Raising a lower bound with T1 and T2 operators, a few at a time: 9 electrons in 7 orbitals of BeCl at 2.95 Å

BeCl, with its nuclei 2.95 Å apart along z. We keep 9 electrons in 7 localized ROHF/cc-pVDZ orbitals of the doublet, and freeze the other 12. Filled in the mean field: 1 = s(Cl), 2 = px(Cl), 3 = py(Cl), 4 = σ(Be–Cl). Half filled: 5 = s(Be). Empty: 6 = py(Be), 7 = σ*(Be–Cl).

Let a_p and b_p remove an up and a down electron from orbital p, and E_pq = a_p†a_q + b_p†b_q. Then H = Σ h_pq E_pq + ½ Σ (pq|rs) (E_pq E_rs − δ_qr E_ps) is defined by these rounded integrals, with h_pq = h_qp and (pq|rs) = (qp|rs) = (rs|pq). Any others are set to zero. That can drop small repulsion integrals. With that and the rounding, this H is only a model of the active space. Energies are in millihartree.
h11 = −4304, h22 = −3637, h33 = −3637, h44 = −3439, h55 = −1820, h66 = −1709, h77 = −2242, h14 = −231, h15 = −53, h17 = 67, h36 = 169, h45 = 421, h47 = 503, h57 = −395
(11|11) = 592, (11|22) = 513, (11|33) = 513, (11|44) = 426, (11|55) = 169, (11|66) = 162, (11|77) = 253, (22|22) = 510, (22|33) = 454, (22|44) = 406, (22|55) = 171, (22|66) = 169, (22|77) = 251, (33|33) = 510, (33|44) = 406, (33|55) = 171, (33|66) = 171, (33|77) = 251, (44|44) = 449, (44|55) = 215, (44|66) = 223, (44|77) = 313, (55|55) = 380, (55|66) = 339, (55|77) = 306, (66|66) = 364, (66|77) = 312, (77|77) = 357
(12|12) = 106, (13|13) = 106, (14|14) = 64, (15|15) = 10, (16|16) = 2, (17|17) = 21, (23|23) = 28, (24|24) = 27, (25|25) = 2, (27|27) = 7, (34|34) = 27, (35|35) = 2, (36|36) = 5, (37|37) = 7, (45|45) = 30, (46|46) = 11, (47|47) = 67, (56|56) = 61, (57|57) = 46, (67|67) = 23
(11|14) = −21, (11|15) = 28, (11|17) = 14, (11|36) = −36, (11|45) = −82, (11|47) = −106, (11|57) = 61, (22|14) = 19, (22|15) = 11, (22|17) = −8, (22|36) = −27, (22|45) = −69, (22|47) = −84, (22|57) = 54, (33|14) = 19, (33|15) = 11, (33|17) = −8, (33|36) = −33, (33|45) = −69, (33|47) = −84, (33|57) = 54, (44|14) = 49, (44|15) = −6, (44|17) = −26, (44|36) = −16, (44|45) = −58, (44|47) = −54, (44|57) = 58, (55|14) = 10, (55|15) = −14, (55|17) = −11, (55|36) = 10, (55|45) = 40, (55|47) = 31, (55|57) = −47, (66|14) = 13, (66|15) = −15, (66|17) = −15, (66|36) = 14, (66|45) = 41, (66|47) = 52, (66|57) = −9, (77|14) = 24, (77|15) = −12, (77|17) = −20, (77|36) = 4, (77|45) = 12, (77|47) = 37, (77|57) = 17
(12|24) = 20, (12|27) = −6, (13|16) = −12, (13|34) = 20, (13|37) = −6, (13|46) = 3, (13|56) = 3, (13|67) = 5, (14|15) = −23, (14|17) = −36, (14|45) = −6, (14|47) = −4, (14|57) = 4, (15|17) = 13, (15|36) = −3, (15|45) = −5, (15|47) = −7, (15|57) = 2, (16|34) = −2, (16|46) = −2, (16|56) = −4, (16|67) = −2, (17|47) = −2, (17|57) = −3, (23|26) = −3, (24|25) = −7, (24|27) = −11, (25|27) = 4, (34|35) = −7, (34|37) = −11, (34|46) = 2, (34|56) = 5, (34|67) = 6, (35|37) = 4, (35|56) = 2, (36|45) = 9, (36|47) = 14, (36|57) = −4, (37|46) = 3, (37|56) = 2, (37|67) = 2, (45|47) = 38, (45|57) = −18, (46|56) = 22, (46|67) = 12, (47|57) = −4, (56|67) = 14

E₀ is the lowest energy of this finite-basis H for 9 electrons with total spin 1/2. ⟨H⟩ is linear in the moments γ_pq = ⟨E_pq⟩ and Γ(pq|rs) = ⟨E_pq E_rs⟩ − δ_qr γ_ps, the spin-free one- and two-electron reduced density matrices (RDMs). As H is real, we can take the state to be real, with γ_pq = γ_qp and Γ(pq|rs) = Γ(rs|pq) = Γ(qp|sr). Minimizing ⟨H⟩ over all values of the moments that meet a chosen set of necessary conditions is a semidefinite program, and gives a lower bound (the variational 2-RDM method, or bootstrap).

Our operators are the excitations E_pq, the triplet excitations M_pq = √6 b_p†a_q, the singlet pairs S_pq = b_q a_p + b_p a_q, the triplet pairs T_pq = √6 a_q a_p, the hole pairs S† and T†, and c_p = √2 a_p and c†. The square roots only clear fractions. Averaging a state over all directions of its spin leaves γ and Γ unchanged, so we always do so, for trial states too. Then γ and Γ determine the averages of our operators' products, through ⟨a_p†a_q⟩ = γ_pq/2, ⟨a_p†b_r†b_s a_q⟩ = [2Γ(pq|rs) + Γ(ps|rq)]/6 and ⟨a_p†a_r†a_s a_q⟩ = [Γ(pq|rs) − Γ(ps|rq)]/6, and the same with a and b exchanged.

The N-representability conditions that we impose are:
- Sum rules, two for the number of electrons and one for the total spin: Σ γ_pp = 9, Σ_r Γ(pq|rr) = 8γ_pq and Σ Γ(pq|qp) = −24.
- The square O†O has ⟨O†O⟩ ≥ 0 for every real combination O of the operators in a chosen basis, so that their moment matrix ⟨A†B⟩ is positive semidefinite. It has a block for each type of operator, and the constant 1 counts as type E. Complete blocks give the P (S, T), Q (S†, T†) and G (E, M) conditions.

For a cubic operator O, the three-body terms cancel in the anticommutator {O†, O} = O†O + OO†, which we take as its square. So ⟨{O†, O}⟩ ≥ 0 is one more condition on the same moments (Erdahl). Cubic operators in the basis get blocks of their own, with entries ⟨{A†, B}⟩. The blocks Ec and Ma hold the products E_pq c_r (spin 1/2) and M_pq a_r (spin 3/2), and if complete they give the T2 condition. Sc and Ta hold S_pq c_r (spin 1/2) and T_pq a_r (spin 3/2), and give T1. Not all are independent, as S_pq c_r + S_qr c_p + S_rp c_q = 0. As in the T2′ condition, block Ec can also take linear operators L′ and L″, through ⟨(O + L′)†(O + L′) + (O + L″)(O + L″)†⟩ ≥ 0. We still write this as ⟨{O†, O}⟩, counting L′ and L″ among O's terms and marking them, as in c1′ and c1″.

This H is small enough to diagonalize, so we do that first. To make a trial state, we take the main kets of the exact lowest state, and optimize and round their amplitudes. This trial state, which we don't normalize, gives an upper bound. In its kets, pq creates the singlet pair a_p†b_q† + a_q†b_p†, pp creates a_p†b_p†, and a lone p creates a_p†.
ψ = 1000|11 22 33 44 5⟩ − 219|11 22 33 55 4⟩ − 142|11 22 33 57 4⟩ − 131|11 22 33 77 5⟩ + 110|11 22 33 66 4⟩ + 95|11 22 33 55 7⟩ + 55|22 33 44 55 1⟩ + 31|11 22 36 44 5⟩ − 30|11 22 33 66 5⟩ − 30|11 22 33 66 7⟩ + 30|22 33 44 57 1⟩ + 27|11 22 36 55 4⟩ − 26|22 33 44 66 1⟩ − 19|14 22 33 77 5⟩ − 18|11 22 37 44 6⟩ − 16|11 22 36 47 5⟩ − 15|11 22 33 47 5⟩ + 15|11 22 44 56 3⟩ + 12|14 22 33 55 7⟩ + 11|11 22 33 44 7⟩ − 11|22 33 44 77 5⟩ − 11|22 33 47 55 1⟩ + 10|11 22 36 57 4⟩ + 9|11 22 33 77 4⟩ + 9|11 22 36 77 5⟩ − 9|11 22 44 67 3⟩ − 8|11 22 36 55 7⟩ + 8|22 33 44 55 7⟩ − 7|14 22 33 66 5⟩ − 7|22 36 44 55 1⟩ − 6|11 22 44 66 5⟩ − 6|11 22 44 77 5⟩ − 6|11 33 44 77 5⟩ − 6|22 33 44 77 1⟩ + 5|11 22 34 67 5⟩ − 5|14 22 33 66 7⟩ + 5|22 33 45 77 1⟩ + 4|11 22 36 77 4⟩ + 4|11 22 44 55 7⟩ + 4|11 33 44 55 7⟩ − 3|11 22 34 55 6⟩ − 3|11 22 47 56 3⟩ + 3|22 33 47 66 1⟩ + 3|22 33 55 77 1⟩ + 2|11 22 47 66 5⟩ − 2|14 22 36 55 7⟩ + 2|14 22 36 77 5⟩ + 2|17 22 36 44 5⟩ − 2|22 33 44 66 5⟩ − 2|22 33 44 66 7⟩ − 2|22 36 44 57 1⟩
Its energy is U ≈ −18250.973, and its correlation energy, counted from its first ket, is 22. The orbitals hold 1.99, 2.00, 1.99, 1.86, 1.04, 0.03 and 0.08 electrons, each rounded separately. By the gap we mean U minus the lower bound, and by a gain or loss a rise or fall of the lower bound. We also use E₀ to judge our progress and decide when to stop.

We start with every linear and quadratic operator in the basis. The bound is then −18254.44.

At each step we look for single operators or small groups that would rule out the current minimizer, and shortlist them, mainly by cheap estimates that use ψ. We try each candidate by solving again, and keep the one that raises the bound most per operator. Those that we show or work through are picked afterwards: the winner, and a sample that favours large gains and violations. Choices are made before rounding, and ties or very near ties are broken arbitrarily. Gains, losses and computed bounds follow from the rounded gaps, so a very small gain or loss shows as zero. Moments, matrix entries, weights and other diagnostics are each rounded from unrounded values, so they can disagree in the last digits, or show as zero when small. Numbers are computed in floating point unless they are called proved. Proved bounds are rounded outwards, and the windows between them come from the printed numbers, as do percentages. By the minimizer we mean the optimal moments, taken near their analytic centre if they aren't unique.

The dual solution is a certificate: it writes ⟨H⟩ as the bound plus nonnegative terms, such as weighted squares. A term's slack is its value in ψ, so the slacks add up to the gap and show where the bound, or ψ, falls short. In a tight certificate, an operator's square can therefore have a large weight only if the operator nearly annihilates ψ. A certificate's split into squares isn't unique, so squares that we quote in different places can come from different splits. If a square averages to −v at the minimizer, forcing it up to zero should raise the bound by about kv²/2, where k is its stiffness. A new operator often gains more than that, since it allows other squares too. One extra solve gives the stiffness of every square: 1/k = gᵀ(∇²Φ)⁻¹g, where g is the gradient of that average with respect to the independent moments, and Φ = −μ Σ log det is the interior-point solver's barrier, summed over the blocks and scalar inequalities, at the central path's point with μ = gap/200.

Step 1. The gap is 3.47. We try 13 candidates, and show 7.
Slack in each block or other part of the certificate, leaving out any that rounds to zero: E 1.38, M 1.40, S 0.48, S† 0.16, T† 0.05.
Terms with most slack, taking at most one from each block: the square of M47 − 0.6 M66 + 0.45 M77 + 0.38 M57 + … with weight 18 has 0.8; the square of E55 + 0.66 E66 − 0.58 E57 − 0.72 + … with weight 81 has 0.6; the square of S47 + 0.69 S66 + 0.46 S77 + 0.37 S57 + … with weight 27 has 0.23.
(a) The minimizer has γ55 = 1.054 (1.042 in ψ) and Γ(55|77) = 0.072 (0.086 in ψ). For A = S55c7, B = S44c5 and C = S66c7,
⟨{A†, A}⟩ = 8 − 8γ55 − 4γ77 + 4Γ(55|55) + 4Γ(55|77) = −0.009
⟨{A†, B}⟩ = −4Γ(45|47) = 0.36, ⟨{B†, B}⟩ = 8 − 8γ44 − 4γ55 + 4Γ(44|44) + 4Γ(44|55) = 3.80
⟨{A†, C}⟩ = 4Γ(56|56) = −0.25, ⟨{B†, C}⟩ = 0, ⟨{C†, C}⟩ = 8 − 8γ66 − 4γ77 + 4Γ(66|66) + 4Γ(66|77) = 7.60
So O = A − 0.1B + 0.03C has ⟨{O†, O}⟩ = −0.051, against 0.10 in ψ.
Adding S44c5, S55c7 and S66c7 would give the enlarged matrix the lowest eigenvalue −0.050, whose eigenvector's square has stiffness 89, which suggests a gain of 0.11. They gain 0.08, and separately they gain 0.00, 0.00 and 0.00.
(b) The minimizer has Γ(77|77) = 0.062 (0.033 in ψ). For A = M75a7, B = M74a7 and C = M55a7,
⟨{A†, A}⟩ = 3γ77 − Γ(55|77) − 2Γ(57|75) − 3Γ(77|77) = −0.04
⟨{A†, B}⟩ = −Γ(45|77) − 2Γ(47|75) = 0.029, ⟨{B†, B}⟩ = 3γ77 − Γ(44|77) − 2Γ(47|74) − 3Γ(77|77) = 0.04
⟨{A†, C}⟩ = 3γ57 − 3Γ(55|57) − 3Γ(57|77) = 0.06, ⟨{B†, C}⟩ = −2Γ(45|57) − Γ(47|55) = −0.38, ⟨{C†, C}⟩ = 3γ55 − 3Γ(55|55) − Γ(55|77) − 2Γ(57|75) = 2.71
So O = A − 0.7B − 0.1C has ⟨{O†, O}⟩ = −0.10, against 0.025 in ψ.
Adding M55a7, M74a7 and M75a7 would give eigenvalue −0.067 and stiffness 200, so we expect 0.45. They gain 0.38, and separately they gain 0.00, 0.00 and 0.12.
(c) The minimizer has γ55 = 1.054 (1.042 in ψ) and γ66 = 0.040 (0.032 in ψ). For A = S55c6,
⟨{A†, A}⟩ = 8 − 8γ55 − 4γ66 + 4Γ(55|55) + 4Γ(55|66) = −0.049
So O = A has ⟨{O†, O}⟩ = −0.049, against 0.010 in ψ.
Adding S55c6 would give eigenvalue −0.049 and stiffness 220, so we expect 0.26. It gains 0.22.
Gains from other candidates: M63a6 → 0.00; M75a7 → 0.12; S44c5, S55c7 and S77c5 → 0.09; T45a7 → 0.01.
We keep S55c6, which takes three electrons from s(Be) and py(Be).

Step 2. The gap is 3.25. We try 30 candidates, and show 4.
Gains from some candidates: M75a7 → 0.01; S45c3 and S66c3 → 0.25; S55c3 → 0.08; S57c3 → 0.05.
A larger group can help where its members can't. So when progress is slow, we may also add many of a block's operators at once, and repeatedly drop those that the certificate needs least. Of the groups along the way that are small enough for one step (never over 14) and keep over 15% of the gain that the pruning starts with, we take the one that gains most per operator. Blocks that are hardly violated or lack fewer than four operators are left out. A dash means that the operators added gain too little to be worth pruning, or that pruning left no such group. In blocks Ec, Ma and Sc the pruning starts from only 64 of the missing operators.
block | lowest eigenvalue if complete | missing operators | gain from all | group left by pruning | its gain | per operator
Ec | −0.073 | 357 | 3.14 | E33c6, E46c7, E47c6, E56c4, E56c5, E64c4, E67c5, E76c4, E76c7, E77c6, c6″ | 0.41 | 0.037
Ma | −0.067 | 147 | 1.68 | M45a7, M55a7, M74a7, M75a7 | 0.40 | 0.10
Sc | −0.069 | 146 | 1.69 | S44c5, S44c7, S45c7, S55c3, S55c7, S56c3, S66c3, S66c4, S66c7, S77c4, S77c5 | 0.64 | 0.058
Ta | −0.010 | 35 | 0.03 | – | – | –
We keep S45c3 and S66c3.

Step 3. The gap is 3.00. We try 31 candidates, and show 8.
(a) The minimizer has Γ(77|77) = 0.057 (0.033 in ψ). For A = M75a7,
⟨{A†, A}⟩ = 3γ77 − Γ(55|77) − 2Γ(57|75) − 3Γ(77|77) = −0.013
So O = A has ⟨{O†, O}⟩ = −0.013, against 0.035 in ψ.
Adding M75a7 would give eigenvalue −0.013 and stiffness 110, so we expect 0.01. It gains 0.01.
(b) The minimizer has γ66 = 0.041 (0.032 in ψ) and γ45 = 0.208 (0.202 in ψ; coefficient 842 in ⟨H⟩, counting every term with this moment). For A = S55c6 and B = S45c6,
⟨{A†, A}⟩ = 8 − 8γ55 − 4γ66 + 4Γ(55|55) + 4Γ(55|66) = 0.011
⟨{A†, B}⟩ = −4γ45 + 4Γ(45|55) + 2Γ(45|66) = −0.045, ⟨{B†, B}⟩ = 4 − 2γ44 − 2γ55 − 2γ66 + 2Γ(44|55) + Γ(44|66) + 2Γ(45|54) + Γ(55|66) = 0.095
So O = A + 0.4B has ⟨{O†, O}⟩ = −0.010, against 0.019 in ψ.
Adding S45c6 would give eigenvalue −0.015 and stiffness 560, so we expect 0.06. It gains 0.15.
Gains from other candidates: M55a7, M74a7 and M75a7 → 0.14; S47c3 → 0.03; S47c6, S57c6 and S77c6 → 0.25; S55c3 → 0.05; S67c5 → 0.03; T45a7 → 0.01.
We keep S45c6, which takes three electrons from σ(Be–Cl), s(Be) and py(Be). Since S45c6 takes an electron from the nearly empty py(Be), and its adjoint puts an electron into the nearly full σ(Be–Cl), both nearly annihilate ψ, and its square averages to only 0.078 there. The new certificate has S45c6 in the square of S55c6 + 0.32 S66c3 + 0.24 S45c6 + 0.13 S45c3, with weight 16, and its cross terms with S45c6 supply 32 of the coefficient 80 of Γ(45|55) in ⟨H⟩.

Step 4. The gap is 2.854. We try 33 candidates, and show 8.
(a) The minimizer has Γ(77|77) = 0.059 (0.033 in ψ). For A = M75a7,
⟨{A†, A}⟩ = 3γ77 − Γ(55|77) − 2Γ(57|75) − 3Γ(77|77) = −0.022
So O = A has ⟨{O†, O}⟩ = −0.022, against 0.035 in ψ.
Adding M75a7 would give eigenvalue −0.022 and stiffness 97, so we expect 0.023. It gains 0.023.
(b) The minimizer has γ66 = 0.040 (0.032 in ψ). For A = S55c6, B = S45c6, C = S45c3 and D = S77c6,
⟨{A†, A}⟩ = 8 − 8γ55 − 4γ66 + 4Γ(55|55) + 4Γ(55|66) = 0.0133
⟨{A†, B}⟩ = −4γ45 + 4Γ(45|55) + 2Γ(45|66) = −0.0227, ⟨{B†, B}⟩ = 4 − 2γ44 − 2γ55 − 2γ66 + 2Γ(44|55) + Γ(44|66) + 2Γ(45|54) + Γ(55|66) = 0.086
⟨{A†, C}⟩ = 2Γ(36|45) = −0.107, ⟨{B†, C}⟩ = −2γ36 + Γ(36|44) + Γ(36|55) = 0.043, ⟨{C†, C}⟩ = 4 − 2γ33 − 2γ44 − 2γ55 + Γ(33|44) + Γ(33|55) + 2Γ(44|55) + 2Γ(45|54) = 1.92
⟨{A†, D}⟩ = 4Γ(57|57) = −0.129, ⟨{B†, D}⟩ = 4Γ(47|57) = −0.31, ⟨{C†, D}⟩ = 0, ⟨{D†, D}⟩ = 8 − 4γ66 − 8γ77 + 4Γ(66|77) + 4Γ(77|77) = 7.48
So O = A + 0.3B + 0.05C + 0.03D has ⟨{O†, O}⟩ = −0.0038, against 0.013 in ψ.
Adding S77c6 would give eigenvalue −0.0056 and stiffness 5400, so we expect 0.085. It gains 0.096.
Gains from other candidates: M55a7, M74a7 and M75a7 → 0.132; S35c7 → 0.010; S47c6 and S77c6 → 0.161; S56c1 → 0.017; S67c4, S67c5 and S77c6 → 0.273; T45a7 → 0.010.
We keep S77c6, which takes three electrons from py(Be) and σ*(Be–Cl). The new certificate has S77c6 in the square of S55c6 + 0.31 S66c3 + 0.28 S45c6 + 0.03 S77c6 + …, with weight 18.

Step 5. The gap is 2.758. We try 31 candidates, and show 7.
Gains from some candidates: M74a7 and M75a7 → 0.039; M75a7 → 0.015; S44c6, S47c6 and S57c6 → 0.216; S44c6, S67c4 and S67c5 → 0.215; S56c1 → 0.019; S67c4 and S67c5 → 0.177; T45a7 → 0.010.
We again add many operators at once and prune them. In blocks Ec, Ma and Sc the pruning starts from only 64 of the missing operators.
block | lowest eigenvalue if complete | missing operators | gain from all | group left by pruning | its gain | per operator
Ec | −0.060 | 357 | 2.645 | E33c5, E33c7, E44c4, E45c7, E46c6, E47c5, E47c7, E55c5, E56c6, E57c5, c5′, c4″ | 0.226 | 0.019
Ma | −0.067 | 147 | 1.192 | M44a5, M45a7, M54a5, M55a7, M63a6, M74a7, M75a7 | 0.420 | 0.060
Sc | −0.054 | 142 | 1.203 | S35c6, S44c5, S44c7, S55c3, S55c7, S56c3, S66c4, S66c5, S66c7, S77c4, S77c5 | 0.280 | 0.025
Ta | −0.012 | 35 | 0.030 | – | – | –
We keep S67c4 and S67c5.

Step 6. The gap is 2.581. We try 46 candidates, and show 10.
The minimizer has γ77 = 0.084 (0.079 in ψ) and γ55 = 1.048 (1.042 in ψ). For A = T45a7, B = T34a6 and C = T35a6,
⟨{A†, A}⟩ = 6 − 3γ44 − 3γ55 − 3γ77 + Γ(44|55) + Γ(44|77) − Γ(45|54) − Γ(47|74) + Γ(55|77) − Γ(57|75) = −0.0019
⟨{A†, B}⟩ = −Γ(35|67) + Γ(37|65) = −0.006, ⟨{B†, B}⟩ = 6 − 3γ33 − 3γ44 − 3γ66 + Γ(33|44) + Γ(33|66) − Γ(34|43) − Γ(36|63) + Γ(44|66) − Γ(46|64) = 0.03
⟨{A†, C}⟩ = Γ(34|67) − Γ(37|64) = −0.006, ⟨{B†, C}⟩ = −3γ45 + Γ(33|45) − Γ(34|53) + Γ(45|66) − Γ(46|65) = −0.003, ⟨{C†, C}⟩ = 6 − 3γ33 − 3γ55 − 3γ66 + Γ(33|55) + Γ(33|66) − Γ(35|53) − Γ(36|63) + Γ(55|66) − Γ(56|65) = 0.03
So O = A + 0.2B + 0.2C has ⟨{O†, O}⟩ = −0.0045, against 0.040 in ψ.
Adding T34a6, T35a6 and T45a7 would give eigenvalue −0.0045 and stiffness 310, so we expect 0.003. They gain 0.004, and separately they gain 0.000, 0.000 and 0.001.
Other candidates:
add | lowest eigenvector of the enlarged matrix | eigenvalue −v | eigenvector's square in ψ | k | kv²/2 | gain
M54a7, M74a7, M75a7 | 0.7 M75a7 − 0.5 M74a7 + 0.4 M54a7 | −0.048 | 0.020 | 110 | 0.13 | 0.111
M75a7 | M75a7 | −0.025 | 0.035 | 79 | 0.025 | 0.024
S44c6 | 0.6 S45c6 + 0.5 S55c6 + 0.5 S44c6 − 0.4 S67c4 + … | −0.0093 | 0.018 | 490 | 0.021 | 0.038
S46c5 | 0.6 S67c4 − 0.5 S55c6 − 0.4 S45c6 − 0.3 S46c5 + … | −0.0046 | 0.016 | 3400 | 0.036 | 0.065
S47c3 | 0.8 S55c6 − 0.5 S67c4 + 0.3 S45c6 + 0.2 S47c3 + … | −0.0011 | 0.017 | 12000 | 0.007 | 0.018
S47c6 | 0.8 S55c6 − 0.4 S67c4 + 0.3 S45c6 + 0.1 S47c6 + … | −0.00077 | 0.014 | 4200 | 0.001 | 0.005
S55c3 | 0.8 S55c6 + 0.5 S66c3 + 0.2 S55c3 − 0.1 S67c4 + … | −0.0034 | 0.0058 | 910 | 0.005 | 0.024
S56c1 | 0.6 S55c6 + 0.6 S56c1 − 0.4 S67c4 + 0.2 S66c3 + … | −0.0026 | 0.013 | 3900 | 0.013 | 0.030
S56c4 | 0.7 S67c4 − 0.6 S55c6 + 0.4 S56c4 − 0.1 S66c3 + … | −0.0057 | 0.020 | 1900 | 0.031 | 0.065
We keep S46c5, which takes three electrons from σ(Be–Cl), s(Be) and py(Be). Since S46c5 takes an electron from the nearly empty py(Be), and its adjoint puts an electron into the nearly full σ(Be–Cl), both nearly annihilate ψ, and its square averages to only 0.067 there. The new certificate has S46c5 in the square of S55c6 − 0.55 S67c4 + 0.38 S45c6 + 0.24 S46c5 + …, with weight 19, and its cross terms with S46c5 supply 5.0 of the coefficient 28 of Γ(56|67) in ⟨H⟩.

Step 7. The gap is 2.516. We try 49 candidates, and show 4.
Terms with most slack: the square of E66 + 0.99 E55 + 0.88 E45 − 2.18 + … with weight 36 has 0.5; the square of S55c6 − 0.55 S67c4 + 0.38 S45c6 + 0.26 S66c3 + … with weight 19 has 0.37; the square of M47 + 0.64 M15 + 0.25 M44 + 0.18 M57 + … with weight 22 has 0.31.
Gains from some candidates: E65c6, E66c5 and E67c6 → 0.034; M45a7, M54a7, M74a7 and M75a7 → 0.178; M75a7 → 0.015; S45c7, S47c5 and S66c7 → 0.021.
We again add many operators at once and prune them. In blocks Ec, Ma and Sc the pruning starts from only 64 of the missing operators.
block | lowest eigenvalue if complete | missing operators | gain from all | group left by pruning | its gain | per operator
Ec | −0.051 | 357 | 2.403 | – | – | –
Ma | −0.066 | 147 | 0.999 | M44a5, M45a7, M54a5, M55a7, M63a6, M74a7, M75a7 | 0.360 | 0.051
Sc | −0.052 | 139 | 0.961 | S35c6, S44c3, S44c5, S45c7, S46c3, S47c3, S55c3, S55c7, S56c3, S66c4, S66c7, S77c3, S77c4 | 0.334 | 0.026
Ta | −0.0053 | 35 | 0.005 | – | – | –
We keep M44a5, M45a7, M54a5, M55a7, M63a6, M74a7 and M75a7.

Step 8. The gap is 2.156. We try 38 candidates, and show 6.
Gains from some candidates: M41a5 → 0.012; M55a6 and M64a7 → 0.023; M64a7 → 0.014; M71a7 → 0.030; S44c6 → 0.057; T35a6, T36a7 and T45a7 → 0.001.
We again add many operators at once and prune them. In blocks Ec, Ma and Sc the pruning starts from only 64 of the missing operators.
block | lowest eigenvalue if complete | missing operators | gain from all | group left by pruning | its gain | per operator
Ec | −0.046 | 357 | 2.043 | E33c5, E33c7, E45c4, E45c7, E46c6, E47c5, E47c7, E55c5, E56c6, E57c5, E66c4, E75c4, c5′, c4″ | 0.323 | 0.023
Ma | −0.026 | 140 | 0.639 | M34a6, M45a6, M46a7, M53a6, M55a6, M63a4, M63a7, M64a6, M64a7, M65a7, M73a4, M74a6, M76a7 | 0.233 | 0.018
Sc | −0.035 | 139 | 0.712 | S44c3, S44c6, S77c3 | 0.097 | 0.032
Ta | −0.0018 | 35 | 0.004 | – | – | –
We keep S44c6, which takes three electrons from σ(Be–Cl) and py(Be).

Step 9. The gap is 2.099. We try 39 candidates, and show 10.
Slack by part: E 0.84, M 0.14, S 0.32, S† 0.06, T 0.08, T† 0.03, Ma 0.32, Sc 0.31.
(a) The minimizer has γ66 = 0.036 (0.032 in ψ) and Γ(33|66) = 0.051 (0.058 in ψ). For A = S66c3, B = S45c3 and C = S15c3,
⟨{A†, A}⟩ = 8 − 4γ33 − 8γ66 + 4Γ(33|66) + 4Γ(66|66) = 0.1183
⟨{A†, B}⟩ = 4Γ(46|56) = −0.472, ⟨{B†, B}⟩ = 4 − 2γ33 − 2γ44 − 2γ55 + Γ(33|44) + Γ(33|55) + 2Γ(44|55) + 2Γ(45|54) = 1.913
⟨{A†, C}⟩ = 4Γ(16|56) = 0.106, ⟨{B†, C}⟩ = −2γ14 + Γ(14|33) + 2Γ(14|55) + 2Γ(15|54) = 0.03, ⟨{C†, C}⟩ = 4 − 2γ11 − 2γ33 − 2γ55 + Γ(11|33) + 2Γ(11|55) + 2Γ(15|51) + Γ(33|55) = 2.05
So O = A + 0.25B − 0.06C has ⟨{O†, O}⟩ = −0.0044, against 0.0033 in ψ.
Adding S15c3 would give eigenvalue −0.0066 and stiffness 560, so we expect 0.012. It gains 0.047.
(b) The minimizer has Γ(33|55) = 2.056 (2.078 in ψ) and γ66 = 0.036 (0.032 in ψ). For A = T35a6, B = T45a7 and C = T36a7,
⟨{A†, A}⟩ = 6 − 3γ33 − 3γ55 − 3γ66 + Γ(33|55) + Γ(33|66) − Γ(35|53) − Γ(36|63) + Γ(55|66) − Γ(56|65) = 0.0102
⟨{A†, B}⟩ = Γ(34|67) − Γ(37|64) = −0.0109, ⟨{B†, B}⟩ = 6 − 3γ44 − 3γ55 − 3γ77 + Γ(44|55) + Γ(44|77) − Γ(45|54) − Γ(47|74) + Γ(55|77) − Γ(57|75) = 0.0228
⟨{A†, C}⟩ = 3γ57 − Γ(33|57) + Γ(35|73) + Γ(56|67) − Γ(57|66) = −0.0126, ⟨{B†, C}⟩ = Γ(34|65) − Γ(35|64) = −0.0051, ⟨{C†, C}⟩ = 6 − 3γ33 − 3γ66 − 3γ77 + Γ(33|66) + Γ(33|77) − Γ(36|63) − Γ(37|73) + Γ(66|77) − Γ(67|76) = 0.035
So O = A + 0.5B + 0.4C has ⟨{O†, O}⟩ = −0.0015, against 0.0063 in ψ.
Adding T35a6, T36a7 and T45a7 would give eigenvalue −0.0012 and stiffness 1000, so we expect 0.001. They gain 0.001.
Gains from other candidates: M46a7 → 0.008; M54a6 → 0.017; M54a7 → 0.007; M71a7 → 0.034; M74a5 → 0.024; S35c7 and S57c6 → 0.026; S37c5 → 0.029; S46c7 and S57c6 → 0.083.
We keep S15c3, which takes three electrons from s(Cl), py(Cl) and s(Be). The new certificate has S15c3 in the square of S55c6 + 0.89 S66c3 − 0.47 S67c4 − 0.06 S15c3 + …, with weight 5.6, and its cross terms with S15c3 supply −2.5 of the coefficient −8 of Γ(16|56) in ⟨H⟩.

Step 10. The gap is 2.052. We try 40 candidates, and show 10.
add | eigenvector | −v | in ψ | k | kv²/2 | gain
M11a5 | 0.7 M74a7 − 0.6 M75a7 + 0.4 M44a5 + 0.1 M11a5 + … | −0.00038 | 0.014 | 25000 | 0.002 | 0.007
M41a5 | 0.7 M74a7 − 0.6 M75a7 + 0.4 M44a5 − 0.05 M41a5 + … | −0.00068 | 0.014 | 23000 | 0.005 | 0.014
M54a7 | 0.7 M74a7 − 0.6 M75a7 + 0.4 M44a5 − 0.2 M54a7 + … | −0.00086 | 0.015 | 7700 | 0.003 | 0.007
M64a7 | M63a6 + 0.1 M64a7 | −0.0013 | 0.0026 | 9500 | 0.008 | 0.019
M71a7 | 0.7 M74a7 − 0.6 M75a7 + 0.4 M44a5 − 0.1 M71a7 + … | −0.0017 | 0.012 | 16000 | 0.023 | 0.034
M74a5 | 0.9 M44a5 − 0.3 M75a7 + 0.2 M54a5 + 0.1 M74a5 + … | −0.0071 | 0.039 | 320 | 0.008 | 0.022
S46c7, S57c6 | 0.6 S67c4 + 0.5 S46c7 − 0.5 S44c6 − 0.2 S57c6 + … | −0.0072 | 0.0080 | 1900 | 0.049 | 0.081
S47c6, S57c6 | 0.7 S47c6 + 0.5 S44c6 + 0.3 S57c6 − 0.3 S67c4 + … | −0.012 | 0.016 | 720 | 0.052 | 0.081
S56c7 | 0.6 S67c4 − 0.5 S44c6 − 0.4 S55c6 + 0.09 S56c7 + … | −0.0017 | 0.015 | 2700 | 0.004 | 0.012
T35a6, T36a7, T45a7 | 0.8 T35a6 + 0.5 T45a7 + 0.3 T36a7 | −0.00037 | 0.0059 | 1100 | <0.001 | 0.000
We keep S46c7 and S57c6. The new certificate has S57c6 in the square of S67c4 + 0.8 S46c7 − 0.58 S44c6 − 0.3 S57c6 + …, with weight 8.7, and its cross terms with S57c6 supply 12 of the coefficient 76 of Γ(45|47) in ⟨H⟩.

Step 11. The gap is 1.971. We try 48 candidates, and show 6.
add | eigenvector | −v | in ψ | k | kv²/2 | gain
M54a7 | 0.7 M74a7 − 0.6 M75a7 + 0.3 M44a5 − 0.2 M54a7 + … | −0.0013 | 0.011 | 9700 | 0.008 | 0.018
M71a7 | 0.7 M74a7 − 0.6 M75a7 + 0.3 M44a5 − 0.1 M71a7 + … | −0.0017 | 0.0085 | 16000 | 0.023 | 0.035
S37c5 | 0.6 S55c6 − 0.5 S67c4 + 0.4 S45c6 + 0.2 S37c5 + … | −0.0035 | 0.013 | 2800 | 0.017 | 0.038
S57c3 | 0.6 S55c6 + 0.6 S45c6 − 0.3 S67c4 − 0.2 S57c3 + … | −0.0020 | 0.012 | 3300 | 0.007 | 0.017
S57c3, S77c3 | 0.6 S55c6 + 0.5 S45c6 + 0.4 S46c7 − 0.3 S57c3 + … | −0.0073 | 0.010 | 1600 | 0.043 | 0.074
T35a6, T36a7, T45a7 | 0.8 T35a6 + 0.4 T45a7 + 0.3 T36a7 | −0.00061 | 0.0053 | 1100 | <0.001 | 0.000
We keep S37c5, which takes three electrons from py(Cl), s(Be) and σ*(Be–Cl). The new certificate has S37c5 in the square of S67c4 − 0.71 S55c6 − 0.53 S44c6 − 0.2 S37c5 + …, with weight 10, and its cross terms with S37c5 supply −5.5 of the coefficient −8 of Γ(36|75) in ⟨H⟩.

Step 12. The gap is 1.933. We try 45 candidates, and show 9.
add | eigenvector | −v | in ψ | k | kv²/2 | gain
M41a5 | 0.7 M74a7 − 0.6 M75a7 + 0.3 M44a5 − 0.05 M41a5 + … | −0.00052 | 0.010 | 25000 | 0.003 | 0.012
M55a6, M64a7, M74a6 | M63a6 + 0.07 M64a7 − 0.06 M74a6 − 0.03 M55a6 | −0.0024 | 0.0018 | 6900 | 0.020 | 0.034
M63a7, M64a6 | 0.6 M74a7 − 0.6 M75a7 − 0.4 M64a6 + 0.3 M44a5 + … | −0.0023 | 0.011 | 4500 | 0.012 | 0.027
M71a7 | 0.7 M74a7 − 0.6 M75a7 + 0.3 M44a5 − 0.1 M71a7 + … | −0.0017 | 0.0087 | 16000 | 0.023 | 0.037
M76a7 | M63a6 + 0.06 M76a7 | −0.00053 | 0.0022 | 8800 | 0.001 | 0.005
S34c7 | 0.7 S67c4 − 0.4 S44c6 + 0.4 S46c7 − 0.2 S34c7 + … | −0.00072 | 0.0081 | 9800 | 0.003 | 0.008
S55c3 | 0.7 S66c3 + 0.5 S55c6 + 0.3 S46c7 + 0.2 S55c3 + … | −0.0013 | 0.0056 | 1600 | 0.001 | 0.009
S57c3, S77c3 | 0.6 S55c6 + 0.5 S45c6 + 0.4 S46c7 − 0.3 S57c3 + … | −0.0065 | 0.010 | 1800 | 0.038 | 0.058
S77c3 | 0.6 S55c6 + 0.5 S46c7 + 0.4 S45c6 + 0.2 S77c3 + … | −0.0041 | 0.013 | 2200 | 0.018 | 0.025
We keep M71a7, which takes two electrons from s(Cl) and σ*(Be–Cl) and puts one into σ*(Be–Cl).

Step 13. The gap is 1.896. We try 46 candidates, and show 5.
Gains from some candidates: M54a7 → 0.018; M56a7 → 0.027; S47c3 → 0.005; S57c3 and S77c3 → 0.056; S77c3 → 0.026.
We again add many operators at once and prune them. In blocks Ec, Ma and Sc the pruning starts from only 64 of the missing operators.
block | lowest eigenvalue if complete | missing operators | gain from all | group left by pruning | its gain | per operator
Ec | −0.039 | 357 | 1.783 | – | – | –
Ma | −0.019 | 139 | 0.512 | M34a6, M53a6, M63a4, M63a7, M64a6 | 0.081 | 0.016
Sc | −0.030 | 134 | 0.474 | S44c3, S77c3 | 0.066 | 0.033
Ta | −0.0024 | 35 | 0.008 | – | – | –
We keep S44c3 and S77c3.

Step 14. The gap is 1.830. We try 50 candidates, and show 7.
Terms with most slack: the square of E55 + 0.91 E47 + 0.85 E66 − 1.22 + … with weight 42 has 0.22; the square of S46c7 + 0.81 S67c4 + 0.79 S55c6 + 0.65 S66c3 + … with weight 6.5 has 0.21.
Gains from some candidates: M34a6, M63a7 and M64a6 → 0.076; M54a7 → 0.022; M55a6, M73a7 and M74a6 → 0.033; M55a6 and M74a6 → 0.026; M56a7 → 0.019; S47c3 → 0.015; S57c3 → 0.015.
We again add many operators at once and prune them. In blocks Ec, Ma and Sc the pruning starts from only 64 of the missing operators.
block | lowest eigenvalue if complete | missing operators | gain from all | group left by pruning | its gain | per operator
Ec | −0.038 | 357 | 1.717 | E44c6, E55c6, E64c5, E65c4, E65c5, E77c6, c6′, c6″ | 0.121 | 0.015
Ma | −0.020 | 139 | 0.532 | M34a6, M53a6, M63a4, M63a7, M64a6 | 0.137 | 0.027
Sc | −0.026 | 132 | 0.408 | S11c4, S44c1, S44c5, S45c7, S47c1, S47c3, S55c3, S57c4, S66c7, S77c1, S77c4 | 0.075 | 0.0068
Ta | −0.0028 | 35 | 0.011 | – | – | –
We keep M34a6, M53a6, M63a4, M63a7 and M64a6.

Step 15. The gap is 1.693. We try 39 candidates, and show 9.
add | eigenvector | −v | in ψ | k | kv²/2 | gain
M36a7 | 0.9 M64a6 − 0.3 M53a6 + 0.2 M63a7 + 0.03 M36a7 + … | −0.0033 | 0.0045 | 3700 | 0.020 | 0.036
M55a6, M76a7 | M63a6 + 0.08 M76a7 − 0.017 M55a6 | −0.0014 | 0.0017 | 2300 | 0.002 | 0.007
M64a7 | M63a6 + 0.1 M64a7 | −0.0010 | 0.0024 | 2700 | 0.001 | 0.005
M65a6 | 0.8 M64a6 − 0.4 M53a6 + 0.3 M65a6 + 0.2 M63a7 + … | −0.00090 | 0.0054 | 3100 | 0.001 | 0.007
M66a7 | 0.7 M64a6 + 0.5 M66a7 − 0.3 M53a6 + 0.2 M63a7 + … | −0.0045 | 0.0059 | 1600 | 0.016 | 0.024
S14c3 | 0.6 S55c6 + 0.4 S45c6 − 0.4 S44c6 − 0.018 S14c3 + … | −0.0010 | 0.0081 | 5400 | 0.003 | 0.017
S14c6 | 0.8 S44c6 + 0.3 S37c5 − 0.3 S14c6 + 0.2 S46c7 + … | −0.0022 | 0.0075 | 740 | 0.002 | 0.009
S15c6 | 0.7 S44c6 − 0.5 S66c3 + 0.3 S46c7 + 0.3 S15c6 + … | −0.0010 | 0.0073 | 1000 | 0.001 | 0.002
S47c3 | 0.6 S55c6 + 0.5 S45c6 + 0.3 S47c3 − 0.3 S44c6 + … | −0.0025 | 0.0079 | 4700 | 0.015 | 0.038
We keep S47c3, which takes three electrons from py(Cl), σ(Be–Cl) and σ*(Be–Cl). The new certificate has S47c3 in the square of S55c6 + 0.99 S45c6 + 0.96 S46c7 + 0.41 S47c3 + …, with weight 6.9, and its cross terms with S47c3 supply −5.4 of the coefficient −32 of Γ(36|44) in ⟨H⟩.

Step 16. The gap is 1.655. We try 35 candidates, and show 10.
add | eigenvector | −v | in ψ | k | kv²/2 | gain
M36a7 | 0.9 M64a6 − 0.3 M53a6 + 0.2 M63a7 + 0.025 M36a7 + … | −0.0032 | 0.0045 | 4400 | 0.023 | 0.045
M46a7, M55a6 | M63a6 − 0.015 M55a6 + 0.011 M46a7 | −0.0012 | 0.0015 | 2000 | 0.001 | 0.004
M54a7 | 0.6 M74a7 − 0.5 M75a7 + 0.4 M64a6 − 0.3 M54a7 + … | −0.0019 | 0.0091 | 3600 | 0.006 | 0.013
M65a6 | 0.9 M64a6 − 0.4 M53a6 + 0.3 M65a6 + 0.2 M63a7 + … | −0.00085 | 0.0054 | 3500 | 0.001 | 0.008
M66a7 | 0.7 M64a6 + 0.5 M66a7 − 0.3 M53a6 + 0.3 M63a7 + … | −0.0044 | 0.0060 | 1800 | 0.017 | 0.029
S15c6 | 0.7 S44c6 − 0.4 S66c3 + 0.4 S46c7 + 0.2 S15c6 + … | −0.00084 | 0.0072 | 1000 | <0.001 | 0.001
S34c7 | 0.6 S45c6 + 0.5 S55c6 + 0.4 S46c7 + 0.1 S34c7 + … | −0.00033 | 0.010 | 13000 | 0.001 | 0.007
S35c4 | 0.6 S44c6 − 0.5 S67c4 − 0.3 S46c7 − 0.015 S35c4 + … | −0.00028 | 0.0069 | 6800 | <0.001 | 0.005
S35c7 | 0.6 S45c6 + 0.4 S46c7 + 0.4 S55c6 + 0.3 S35c7 + … | −0.0018 | 0.0076 | 3600 | 0.006 | 0.016
S57c3 | 0.6 S45c6 + 0.4 S46c7 + 0.4 S55c6 − 0.3 S57c3 + … | −0.0020 | 0.0085 | 2400 | 0.005 | 0.016
We keep M36a7, which takes two electrons from py(Be) and σ*(Be–Cl) and puts one into py(Cl).

At step 15 we also tried adding many operators at once and pruning them, but got no better small group. With 30 operators added, the bound is −18252.583 and the gap is 1.610. We stop here, after trying two more steps and undoing them, because they gain little per operator. The first one's best candidate, S35c7, would gain only 0.016. Adding many operators at once and pruning them gives no better small group.

To judge what completing one block would gain, we can add up kv²/2 over the negative eigenvectors that it would have at the last minimizer:
block | lowest eigenvalue | Σ kv²/2 | gain
Ma | −0.017 | 0.24 | 0.351
Sc | −0.025 | 0.12 | 0.331
Ta | −0.0021 | 0.003 | 0.007
Completing every cubic block would leave a gap of 0.112.

To see which of the first 15 choices still matter, we take each out of the final basis in turn:
operators | gain when added | loss if removed now
S55c6 | 0.22 | 0.382
S45c3, S66c3 | 0.25 | 0.148
S45c6 | 0.15 | 0.171
S77c6 | 0.096 | 0.292
S67c4, S67c5 | 0.177 | 0.235
S46c5 | 0.065 | 0.023
M44a5, M45a7, M54a5, M55a7, M63a6, M74a7, M75a7 | 0.360 | 0.675
S44c6 | 0.057 | 0.159
S15c3 | 0.047 | 0.041
S46c7, S57c6 | 0.081 | 0.195
S37c5 | 0.038 | 0.029
M71a7 | 0.037 | 0.033
S44c3, S77c3 | 0.066 | 0.164
M34a6, M53a6, M63a4, M63a7, M64a6 | 0.137 | 0.205
S47c3 | 0.038 | 0.047

Call an orbital full if it holds over 1.5 electrons in ψ, empty if under 0.5, and otherwise half-full. This is what the bound loses when a whole class of operators is taken out of the basis, leaving aside the constant and any linear operators:
block | takes electrons from | puts them into | operators | loss
Ma | empty, full | full | 1 | 0.089
Ma | empty, empty | full | 1 | 0.045
Ma | full, half-full | full | 1 | 0.083
Ma | empty, half-full | full | 1 | 0.298
Ma | empty, full | half-full | 1 | 0.078
Ma | full, half-full | half-full | 1 | 0.042
Ma | empty, half-full | half-full | 1 | 0.425
Ma | full, full | empty | 1 | 0.080
Ma | empty, full | empty | 5 | 0.683
Ma | empty, half-full | empty | 1 | 0.468
Sc | full, full, half-full | – | 2 | 0.142
Sc | empty, full, half-full | – | 3 | 0.201
Sc | full, full, full | – | 1 | 0.069
Sc | empty, full, full | – | 2 | 0.181
Sc | empty, empty, full | – | 4 | 0.454
Sc | empty, half-full, half-full | – | 1 | 0.382
Sc | empty, empty, half-full | – | 2 | 0.226
Sc | empty, empty, empty | – | 1 | 0.292

The sum-of-squares certificate for the conditions that we chose, rounded to rational numbers and verified in exact arithmetic, proves E₀ ≥ −18252.584. These are some of its main squares:
weight | operator | slack
53 | E55 + 0.8 E47 + 0.79 E66 − 1.75 + … | 0.12
41 | S44† − 0.85 S47† − 0.77 S17† − 0.67 S45† + … | 0.02
16 | M64a6 − 0.56 M74a7 + 0.48 M75a7 − 0.29 M53a6 + … | 0.14
12 | S46c7 + 0.81 S67c4 − 0.5 S44c6 + 0.39 S45c6 + … | 0.23
7.9 | S55c6 + 0.88 S45c6 − 0.51 S67c4 + 0.47 S44c6 + … | 0.15
5.8 | M74a7 − 0.98 M75a7 + 0.35 M44a5 + 0.17 M55a7 + … | 0.08

With the trial state, we have proved −18252.584 ≤ E₀ ≤ −18250.973, a window of 1.611, or 7.3% of ψ's correlation energy. Our earlier diagonalization gave E₀ ≈ −18251.031, so the lower bound is off by 1.553 and the upper by 0.058.